Zero-point isotope shift between ²⁴Mg¹⁹F⁻ and ²⁶Mg¹⁹F⁻

The ¹Σ⁺ state of ²⁴Mg¹⁹F⁻, not rotating, is modelled in cm⁻¹ on the whole line by

H = −4.59557 d²/dx² + V, V = 16720y² − 1300y³ + 1400y⁴ − 300y⁵, y = 1 − e⁻ˣ < 1.

Here x = 1.7(r − 1.845) for a bond length r in Å, and the reduced mass 10.6012 u gives the kinetic coefficient K = 4.59557. V was fitted to CCSD(T)/def2-TZVPPD energies from 1.60 to 2.37 Å (rms error 4 cm⁻¹ about its unrounded minimum) and made to keep a single well outside that range; the rounded numbers define H.

For ²⁶Mg¹⁹F⁻ (reduced mass 10.9741 u) V is the same and K = 4.43941. With E(K) the lowest eigenvalue, bound Δ = E(4.59557) − E(4.43941), and the rms spread of r in ²⁴Mg¹⁹F⁻. All claims are about this model, not about experiment.

Bounds, including derived ones and any figure marked "at least", are rounded outwards (lower ones down, upper ones up). Percentages of Δ come from the printed bounds, and ⟨V⟩ is the printed upper bound less the kinetic energy.

Sturm's theorem gives V ≥ 16385(y − 0.00012)² − 0.02, a Morse curve, so at each K used below

E(K) ≥ 0.99988√(16385K) − K/4 − 0.02.

This is 273.20 for ²⁴Mg¹⁹F⁻ and 268.54 for ²⁶Mg¹⁹F⁻. The state exp(−px − be⁻ˣ) has kinetic energy Kp/2. For ²⁴Mg¹⁹F⁻, p = 59.94 and b = 60.5 give 137.7292 and ⟨V⟩ ≈ 138.5004, so E ≤ 276.2296, with energy variance 6.975. For ²⁶Mg¹⁹F⁻, p = 60.94 and b = 61.5 give 135.2688 and ⟨V⟩ ≈ 136.2433, so E ≤ 271.5121, with energy variance 6.716. From V ≥ 16400(y − 0.0004)² − 1, the next levels are at least 811.9 and 798.1. Temple's inequality subtracts 6.975/535.67 and 6.716/526.59, leaving the lower bounds 276.2165 and 271.4992.

Subtracting gives 1.6 ≤ Δ ≤ 7.7 with the Morse bound. But H is linear in K, so E(K) is concave, and the slope Δ/0.15616 lies between those of chords reaching a distance h further out on either side, to fictitious masses. Errors in E are then multiplied by 0.15616/h, while curvature costs more as h grows. With h = 2, the Morse formula gives E(6.59557) ≥ 327.02 and E(2.43941) ≥ 199.27, so

(327.02 − 276.2296)/2 ≤ Δ/0.15616 ≤ (271.5121 − 199.27)/2, or 3.9 ≤ Δ ≤ 5.7.

The table repeats this with three grades of bound on E, each also calculated at the fictitious masses. The last multiplies the trial state by a sextic in y (6 ms per mass), which gives [276.2255948, 276.2255949] and [271.5082763, 271.5082764] for the two real ones.

Δ from | Morse | Temple | Temple, 7 functions
subtraction | [1.6, 7.7] | [4.704, 4.731] | [4.7173184, 4.7173186]
h = 2 | [3.9, 5.7] | [4.2, 5.5] | [4.2, 5.5]
h = 0.7 | [3.7, 5.6] | [4.50, 4.97] | [4.50, 4.97]
h = 0.2 | [2.2, 7.1] | [4.61, 4.83] | [4.62, 4.82]
h = 0.04 | [−8, 17] | [4.61, 4.82] | [4.66, 4.77]
h = 0.009 | [−48, 57] | [4.44, 4.98] | [4.674, 4.762]

With the Morse bound, chords at h = 2 narrow the width from 129% of Δ to 38%. With Temple's, subtraction (0.57% of Δ) beats the best chords (4.5%, at h = 0.04). With 7 functions, subtraction (4.2×10⁻⁶% of Δ) beats the best chords (1.9%, at h = 0.009). The table's best ends give 4.7173184 ≤ Δ ≤ 4.7173186 cm⁻¹. The harmonic rule √16720·(√4.59557 − √4.43941) = 4.75035 is too high by at least 0.033; less the Morse term 0.15616/4 it is 4.71131, too low by at least 0.0060.

The slope dE/dK is ⟨−d²/dx²⟩. Chords to K = 4.59557 ± 0.005, with 11 functions, put it between 29.9393 and 29.9558, so Heisenberg's inequality gives Var x ≥ 1/(4·29.9558). In the other direction, the sum rule Σₙ(Eₙ − E₀)|x₀ₙ|² = 4.59557 gives Var x ≤ 4.59557/(E₁ − E₀). From V ≥ 16400(y − 0.0005)² − 1, E₂ ≥ 1342, and Lehmann's method with 10 functions proves E₁ − E₀ ≥ 545.168. Dividing by the scale 1.7 Å⁻¹, the rms spread of r in ²⁴Mg¹⁹F⁻ lies in [5.373, 5.401] pm. A grid solution has 5.388 pm, with 0.97% of the sum rule beyond n = 1 (both uncertified). The harmonic value 5.3556 pm is too low by at least 0.017 pm.

Gaps and ratios use the printed bounds unless stated. Intermediate decimals and uncertified values are each rounded from full precision.